Which importance score picks the best cubic operators

Example 1: HC≡C···H···NH₂ with H1 1.09 Å from C2 and 1.71 Å from N (doublet), in the valence orbitals of 6-31G

The reacting complex HC≡C···H···NH₂, with H1 1.09 Å from C2 and 1.71 Å from N, in a straight line. Its nuclei are fixed at these points, in Å:
H1 0.328 0.054 0
C2 −0.762 0.023 0
C3 −1.955 −0.01 0
H4 −3.004 −0.04 0
N 2.037 0.102 0
H6 2.358 −0.402 −0.817
H7 2.358 −0.402 0.817
We keep 17 electrons in 16 localized ROHF/6-31G valence orbitals of the doublet, freeze 6 core electrons and leave out everything beyond the span of the intrinsic atomic orbitals (built on a minimal ANO-RCC basis). Filled in Hartree–Fock: 1 = σ(H1–C2), 2 = σ(C2–C3), 3 = πz(C2–C3), 4 = π(C2–C3), 5 = σ(C3–H4), 6 = sp(N), 7 = σ(N–H6), 8 = σ(N–H7). Half filled: 9 = p(N). Empty: 10 = σ*(H1–C2), 11 = σ*(C2–C3), 12 = πz*(C2–C3), 13 = π*(C2–C3), 14 = σ*(C3–H4), 15 = σ*(N–H6), 16 = σ*(N–H7).

H is the Hamiltonian in these orbitals, defined by its integrals rounded to doubles, and E₀ is its lowest doublet energy, in this finite basis and not the continuum. Energies are in millihartree, measured from the Hartree–Fock energy, rounded to −132.31603 hartree. Hartree–Fock means the solution that our iterations reach, which need not be the lowest. Bounds are proved, rounding errors included, and other numbers are only computed. The bounds are rounded outwards, and the windows between them come from the printed numbers. A solve can stop short of its optimum, usually by under 0.1 millihartree, so two solves of the same program can differ slightly.

A lower bound L comes from a semidefinite program that writes H − L as a sum of squares, plus terms that vanish at this electron number and spin. The P, Q and G conditions supply the squares O†O in which O is a sum of terms a_p a_q (P), of terms a†_p a†_q (Q), or of terms a†_p a_q and a constant (G). The T2′ condition supplies (C + u)†(C + u) + (C + v)(C + v)†, whose three-body parts cancel. Here C is a sum of cubic terms a†_p a_q a_r, and u and v are sums of single annihilators. We take the state with S_z = S, and use the terms of T2′ that change S_z by ½. The dual program minimizes the energy over one- and two-electron density matrices that give the vanishing terms a zero mean and no allowed square a negative one. No real state need have these relaxed density matrices. A square's mean is a quadratic form in its coefficients, so each condition says that this form's matrix has no negative eigenvalue. To write it, we normal-order the terms with respect to Hartree–Fock, and count distinct products of spin-orbital operators as orthonormal.

An upper bound comes from a trial state, for which we try two or more choices of orbitals and starting point, suggested by a rough solve with T2′, and keep the most promising. Apart from the bound, we compute the state's second-order perturbation correction, from a random sample of its terms if there are too many to sum.

A selected-CI trial state of about 1 million determinants in localized orbitals gives E₀ ≤ −195.0, and second-order perturbation theory would lower its energy by less than 0.01. P, Q and G give E₀ ≥ −236.3, so the window between the bounds is 41.3 wide.

The whole T2′ matrix has rows for 16³ = 4096 index triples pqr. It gives E₀ ≥ −196.4, a window of 1.4. We now start from no triples, and add them in batches. In each round every score below proposes the remaining triples that it ranks highest, we solve with each proposal, and we keep the one that gains most. Where two tries are the same up to symmetry, we may solve just one. The batches' sizes are drawn at random, first as 2% to 4% of all triples and then as 45% to 90% of those that we have, and rounded to one figure. We stop once we have 97% of the whole matrix's gain, or when the next batch, before rounding, would take us past 70% of its triples. The triples pqr and prq go together, with the larger of their scores. We work out the scores with energies in hartree, and add 10⁻⁷ d_p d_q d_r to break ties. Here d_p is how far the trial state's occupation of p lies from Hartree–Fock's, plus 1 if p is half filled, and Γ_ps,qr = Σ_στ ⟨a†_pσ a†_sτ a_rτ a_qσ⟩ is the two-electron density matrix.
- median change: the median of d_p, d_q and d_r.
- product: d_p d_q d_r.
- occupied annihilators: how many of q and r are occupied in Hartree–Fock.
- relaxed Γ: the sum of Γ_ps,qr² over s in the present relaxed density matrices, for p and s different from q and r.
- trial Γ: the sum of Γ_ps,qr² over s in the trial state, for p and s different from q and r.
- discrepancy: the sum over s of the squared difference between the present relaxed Γ_ps,qr and the trial state's.
- random: a random number.

In order of the orbitals, d = 0.021, 0.016, 0.068, 0.068, 0.021, 0.006, 0.023, 0.023, 1.002, 0.020, 0.017, 0.069, 0.069, 0.020, 0.025, 0.025.

Before trying a change, we find the lowest and the fifth-lowest eigenvalue of the enlarged T2′ matrix at the present relaxed density matrices, in thousandths. A negative eigenvalue is a violation, and any above −0.05 is shown as 0. For each proposal we also give its two highest triples, and its commonest patterns. A pattern such as e†ff says that p is an empty valence orbital and q and r are filled, and h is half filled.

Round 1, with a batch of at most 90 triples.
score | highest triples | patterns | lowest eigenvalue | fifth
median change | (9,9,9) (9,13,9) | h†fh 18%, h†he 16%, e†he 16% | 0 | 0
product | (9,9,9) (9,13,9) | h†fh 18%, h†he 16% | −0.1 | 0
occupied annihilators | (9,9,9) (13,9,9) | f†fh 27%, e†fh 27%, h†fh 18% | −0.3 | 0
relaxed Γ | (3,13,12) (12,4,3) | f†ee 46%, e†ff 46% | −6.8 | −3.2
trial Γ | (12,3,3) (3,12,12) | e†ff 48%, f†ee 43% | −3.4 | −1.5
discrepancy | (3,6,3) (4,6,4) | f†ff 36%, f†fh 18%, e†ff 13% | −1.3 | −0.4
random | (3,3,2) (3,7,3) | e†fe 24%, e†ff 18%, f†ff 17% | −0.4 | 0
Gains (here and below, from the unrounded bounds), largest first: relaxed Γ 3.4, trial Γ 1.3, discrepancy 0.08, random 0.01, median change 0.00, product 0.00, occupied annihilators 0.00.
The best proposal makes 90 triples and gives E₀ ≥ −232.9, a window of 37.9.

Round 2, with a batch of at most 50 triples.
score | highest triples | patterns | lowest eigenvalue | fifth
median change | (9,9,9) (9,13,9) | h†fh 33%, h†he 29%, f†hh 16% | −4.2 | −3.4
product | (9,9,9) (9,13,9) | h†fh 33%, h†he 29%, f†hh 16% | −4.2 | −3.4
occupied annihilators | (9,9,9) (13,9,9) | h†fh 33%, f†hh 16%, e†fh 16% | −3.8 | −2.2
relaxed Γ | (11,3,3) (11,4,4) | f†ee 51%, e†ff 41% | −6.2 | −2.9
trial Γ | (6,16,16) (6,15,15) | f†ee 36%, e†ff 32%, f†fe 16% | −2.2 | −1.6
discrepancy | (3,6,3) (4,6,4) | f†ff 45%, f†fh 24%, f†fe 16% | −4.3 | −1.8
random | (6,16,7) (16,4,3) | f†fe 29%, f†ff 24%, e†fe 20% | −1.8 | −1.1
Gains, largest first: relaxed Γ 5.3, trial Γ 2.4, median change 1.4, product 1.4, occupied annihilators 1.2, discrepancy 1.0, random 0.58.
The best proposal makes 139 triples and gives E₀ ≥ −227.6, a window of 32.6.

Round 3, with a batch of at most 100 triples.
score | highest triples | patterns | lowest eigenvalue | fifth
median change | (9,9,9) (9,13,9) | h†fh 16%, h†he 14%, e†he 14% | −5.8 | −4.1
product | (9,9,9) (9,13,9) | h†fh 16%, h†he 14%, e†he 12% | −6.8 | −4.2
occupied annihilators | (9,9,9) (13,9,9) | f†fh 28%, e†fh 28%, h†fh 16% | −4.7 | −3.0
relaxed Γ | (14,3,3) (14,4,4) | e†ff 37%, f†ee 28%, f†he 14% | −6.7 | −3.7
trial Γ | (15,7,6) (12,11,3) | e†ff 28%, f†ee 25%, f†fe 22% | −3.1 | −2.0
discrepancy | (3,6,3) (4,6,4) | f†ff 38%, e†ff 17%, f†fh 16% | −7.5 | −4.5
random | (13,8,3) (9,8,2) | f†fe 30%, e†fe 16%, f†ff 14% | −3.3 | −1.4
Gains, largest first: relaxed Γ 5.7, discrepancy 5.2, product 3.3, trial Γ 3.3, median change 3.0, occupied annihilators 2.4, random 0.69.
The best proposal makes 238 triples and gives E₀ ≥ −221.9, a window of 26.9.

Round 4, with a batch of at most 100 triples.
score | highest triples | patterns | lowest eigenvalue | fifth
median change | (9,9,9) (9,13,9) | h†fh 16%, h†he 14%, e†he 14% | −6.2 | −4.3
product | (9,9,9) (9,13,9) | h†fh 16%, h†he 14%, e†he 14% | −6.2 | −4.6
occupied annihilators | (9,9,9) (13,9,9) | f†fh 28%, e†fh 28%, h†fh 16% | −5.5 | −3.1
relaxed Γ | (13,6,4) (10,6,4) | e†ff 36%, f†ee 29%, e†fh 10% | −4.9 | −3.2
trial Γ | (2,14,13) (14,4,2) | e†ff 28%, f†fe 20%, e†fe 20% | −4.1 | −3.2
discrepancy | (3,4,3) (3,6,3) | f†ff 40%, f†fh 16%, f†fe 16% | −7.9 | −5.8
random | (15,12,5) (8,16,13) | e†fe 30%, f†fe 20%, f†ff 10% | −3.4 | −2.0
Gains, largest first: discrepancy 5.7, product 3.9, median change 3.7, trial Γ 3.6, relaxed Γ 3.3, occupied annihilators 2.8, random 0.67.
The best proposal makes 337 triples and gives E₀ ≥ −216.2, a window of 21.2.

Round 5, with a batch of at most 300 triples.
score | highest triples | patterns | lowest eigenvalue | fifth
median change | (9,13,9) (13,9,9) | e†fe 16%, e†he 16%, e†ee 14% | −7.2 | −6.0
product | (9,13,9) (13,9,9) | h†fe 16%, e†fh 16%, e†he 16% | −5.2 | −4.1
occupied annihilators | (13,9,9) (12,9,9) | f†fh 36%, e†fh 34%, h†ff 18% | −4.6 | −3.6
relaxed Γ | (12,8,7) (7,13,12) | e†ff 32%, f†ee 24%, f†he 11% | −5.4 | −3.6
trial Γ | (2,14,13) (14,4,2) | e†ff 23%, f†ee 23%, e†fe 16% | −4.3 | −3.7
discrepancy | (12,8,7) (7,13,12) | f†fe 18%, e†ff 18%, f†ff 12% | −13.7 | −7.5
random | (11,16,10) (12,15,7) | e†fe 25%, f†fe 19%, f†ff 11% | −5.8 | −4.5
Gains, largest first: trial Γ 6.3, discrepancy 6.0, relaxed Γ 5.7, median change 4.2, random 2.9, occupied annihilators 2.6, product 1.9.
The best proposal makes 637 triples and gives E₀ ≥ −209.9, a window of 14.9.

Round 6, with a batch of at most 400 triples.
score | highest triples | patterns | lowest eigenvalue | fifth
median change | (9,13,9) (13,9,9) | e†ee 16%, e†fe 15%, e†he 12% | −7.1 | −6.1
product | (9,13,9) (13,9,9) | e†he 18%, h†fe 18%, f†fh 16% | −4.6 | −3.9
occupied annihilators | (13,9,9) (12,9,9) | f†fh 28%, e†fh 23%, e†ff 18% | −7.7 | −3.5
relaxed Γ | (12,8,7) (7,13,12) | e†ff 24%, f†ee 22%, f†he 13% | −6.8 | −5.0
trial Γ | (12,8,3) (12,7,3) | e†ff 20%, f†fe 16%, e†fe 14% | −6.9 | −5.0
discrepancy | (12,8,7) (7,13,12) | f†fe 19%, f†ff 12%, e†ff 12% | −13.3 | −10.4
random | (15,12,1) (1,11,8) | f†fe 27%, e†fe 23%, e†ee 10% | −6.6 | −5.1
Gains, largest first: discrepancy 5.4, trial Γ 4.7, median change 4.2, relaxed Γ 3.7, random 3.5, product 2.1, occupied annihilators 1.8.
The best proposal makes 1037 triples and gives E₀ ≥ −204.5, a window of 9.5.

Round 7, with a batch of at most 800 triples.
score | highest triples | patterns | lowest eigenvalue | fifth
median change | (13,9,9) (12,9,9) | e†fe 20%, f†fe 18% | −5.1 | −3.3
product | (13,9,9) (12,9,9) | e†fe 13%, h†fe 12%, f†fh 12% | −4.8 | −3.2
occupied annihilators | (13,9,9) (12,9,9) | f†ff 48%, e†ff 28%, f†fh 12% | −1.7 | −1.5
relaxed Γ | (16,9,1) (15,9,1) | e†ff 20%, f†fe 18%, f†ee 14% | −5.1 | −3.9
trial Γ | (12,8,3) (12,7,3) | f†fe 19%, e†fe 19%, e†ff 17% | −5.4 | −3.9
discrepancy | (7,7,3) (8,8,3) | f†fe 22%, e†ff 17%, e†fe 13% | −6.0 | −5.1
random | (12,16,14) (15,12,11) | f†fe 24%, e†fe 23%, f†ff 13% | −2.6 | −1.9
Gains, largest first: discrepancy 6.7, trial Γ 4.4, median change 4.3, product 4.3, relaxed Γ 4.1, random 2.8, occupied annihilators 1.5.
The best proposal makes 1837 triples and gives E₀ ≥ −197.8, a window of 2.8.

So 45% of the triples gain 38.5 of the possible 39.9, or 96%.

Example 2: NaP at 5.70 Å (triplet), in cc-pVDZ

The definitions and methods carry over from above, with every symbol now referring to this example.

NaP, with its nuclei 5.70 Å apart along z. We keep 6 electrons in 26 localized ROHF/cc-pVDZ orbitals of the triplet, and freeze 20 core electrons. Filled in Hartree–Fock: 1 = σ(Na–P), 2 = s(P). Half filled: 3 = px(P), 4 = py(P). Empty: 5 = sp(Na), 6 = px(Na), 7 = py(Na), 8 = σ*(Na–P). Outer (empty, and beyond the valence shells): 9–17 = s, px, py, pz, dxy, dyz, dz², dxz, dx²−y² on Na; 18–26 = s, px, py, pz, dxy, dyz, dz², dxz, dx²−y² on P.

H is the Hamiltonian in these orbitals, defined by its integrals rounded to doubles, and E₀ is its lowest triplet energy, in this finite basis and not the continuum. Energies are in millihartree, measured from the Hartree–Fock energy, rounded to −502.46933 hartree.

A selected-CI trial state of about 33,000 determinants in atom-centred orbitals gives E₀ ≤ −175.9, and second-order perturbation theory would lower its energy by 0.02. P, Q and G give E₀ ≥ −194.5, so the window between the bounds is 18.6 wide.

The whole T2′ matrix has rows for 26³ = 17576 index triples pqr. It gives E₀ ≥ −176.8, a window of 0.9. We now start from no triples, and add them in batches.
- occupied indices: how many of p, q and r are occupied in Hartree–Fock.
- exchange: the exchange integral (pq|qp) times d_r.
- weighted eigenvectors: the triple's diagonal element in the whole T2′ matrix at the present relaxed density matrices, times its squared coefficient in the ten lowest eigenvectors, each weighted by the size of its eigenvalue, and averaged over pqr and prq.

In order of the orbitals, d = 0.940, 0.060, 1.009, 1.009, 0.112, 0.000, 0.000, 0.815, 0.005, 0.000, 0.000, 0.002, 0.000, 0.000, 0.001, 0.000, 0.000, 0.006, 0.006, 0.006, 0.010, 0.011, 0.011, 0.011, 0.011, 0.011.

A pattern such as e†ff says that p is an empty valence orbital and q and r are filled, and h is half filled, and o is outer.

Round 1, with a batch of at most 600 triples.
score | highest triples | patterns | lowest eigenvalue | fifth
median change | (4,4,4) (3,4,4) | h†ho 24%, o†hh 12%, f†ho 10% | −10.5 | −1.5
occupied indices | (4,4,4) (3,4,4) | h†ho 16%, f†ho 13%, h†fo 12% | −19.6 | −5.5
exchange | (22,22,4) (26,26,4) | o†ho 16%, o†eo 11% | −13.1 | −3.9
relaxed Γ | (1,8,8) (8,1,1) | f†oo 11%, o†fh 10% | −20.6 | −5.4
trial Γ | (1,8,8) (8,1,1) | f†oo 11%, o†fh 11% | −18.2 | −5.4
weighted eigenvectors | (8,8,2) (1,8,2) | f†oo 9.0% | −43.6 | −9.7
Gains (here and below, from the unrounded bounds), largest first: weighted eigenvectors 11.5, relaxed Γ 6.1, trial Γ 5.4, occupied indices 3.5, exchange 2.6, median change 1.1.
The best proposal makes 600 triples and gives E₀ ≥ −183.0, a window of 7.1.

Round 2, with a batch of at most 300 triples.
score | highest triples | patterns | lowest eigenvalue | fifth
median change | (3,4,4) (1,4,4) | h†ho 37%, o†hh 19% | −3.5 | −0.8
occupied indices | (3,4,4) (4,3,3) | h†ho 19%, h†fo 16%, o†fh 13% | −3.6 | −1.3
exchange | (22,22,4) (26,26,4) | o†ho 32%, o†fo 16%, o†eo 15% | −2.4 | −1.3
relaxed Γ | (22,4,2) (22,3,2) | f†eo 12%, o†fh 12% | −3.6 | −2.0
trial Γ | (22,3,2) (22,4,2) | o†fh 12%, f†eo 10% | −3.5 | −2.0
weighted eigenvectors | (8,20,1) (8,19,1) | e†eo 10% | −3.9 | −3.2
Gains, largest first: relaxed Γ 2.8, trial Γ 2.7, weighted eigenvectors 2.5, exchange 1.1, occupied indices 0.47, median change 0.27.
The best proposal makes 899 triples and gives E₀ ≥ −180.2, a window of 4.3.

Round 3, with a batch of at most 600 triples.
score | highest triples | patterns | lowest eigenvalue | fifth
median change | (3,4,4) (4,3,3) | h†ho 19% | −1.4 | −0.9
occupied indices | (3,4,4) (4,3,3) | h†fo 17%, h†ho 16%, f†fo 14% | −1.2 | −0.9
exchange | (22,22,4) (26,26,4) | o†ho 25%, o†eo 13% | −1.4 | −1.1
relaxed Γ | (7,8,1) (6,8,1) | o†fo 14%, o†ho 11%, f†oo 11% | −1.3 | −1.0
trial Γ | (4,3,3) (3,4,4) | o†fo 18%, o†ho 15% | −1.2 | −0.8
weighted eigenvectors | (8,19,8) (8,20,8) | o†oo 12% | −2.3 | −1.4
Gains, largest first: weighted eigenvectors 1.7, exchange 1.5, relaxed Γ 1.3, occupied indices 1.1, trial Γ 1.1, median change 0.98.
The best proposal makes 1498 triples and gives E₀ ≥ −178.5, a window of 2.6.

Round 4, with a batch of at most 700 triples.
score | highest triples | patterns | lowest eigenvalue | fifth
median change | (5,4,4) (21,4,4) | e†ho 13%, h†eo 12%, o†he 11% | −0.3 | −0.1
occupied indices | (5,4,4) (3,5,4) | h†fo 14%, f†fo 12%, f†ho 10% | −0.2 | −0.1
exchange | (26,26,4) (26,26,3) | o†ho 30%, o†fo 16%, o†eo 15% | −2.2 | −0.5
relaxed Γ | (2,21,12) (2,24,15) | o†fo 16%, f†oo 15%, o†ho 12% | −0.6 | −0.4
trial Γ | (12,8,1) (24,23,4) | o†fo 19%, o†ho 15% | −0.7 | −0.4
weighted eigenvectors | (2,5,2) (24,24,8) | o†oo 20%, o†fo 18%, o†ho 13% | −2.2 | −0.9
Gains, largest first: weighted eigenvectors 1.0, exchange 0.73, trial Γ 0.64, relaxed Γ 0.61, occupied indices 0.27, median change 0.15.
The best proposal makes 2198 triples and gives E₀ ≥ −177.5, a window of 1.6.

Round 5, with a batch of at most 2000 triples.
score | highest triples | patterns | lowest eigenvalue | fifth
median change | (21,4,4) (9,4,4) | o†eo 10% | −0.2 | −0.2
occupied indices | (21,4,4) (3,21,4) | o†ho 20%, o†fo 15% | −0.2 | −0.2
exchange | (17,17,4) (13,13,4) | o†ho 24%, o†eo 16%, o†fo 13% | −0.2 | −0.2
relaxed Γ | (15,2,1) (1,24,15) | o†oo 13%, o†fo 12%, o†ho 10% | −0.3 | −0.2
trial Γ | (24,23,4) (24,25,3) | o†oo 14%, o†fo 12%, o†ho 11% | −0.4 | −0.2
weighted eigenvectors | (1,24,2) (4,26,2) | o†oo 15%, e†oo 11% | −0.4 | −0.3
Gains, largest first: weighted eigenvectors 0.56, relaxed Γ 0.42, trial Γ 0.41, occupied indices 0.34, exchange 0.30, median change 0.27.
The best proposal makes 4198 triples and gives E₀ ≥ −176.9, a window of 1.0.

So 24% of the triples gain 17.6 of the possible 17.7, or 99%.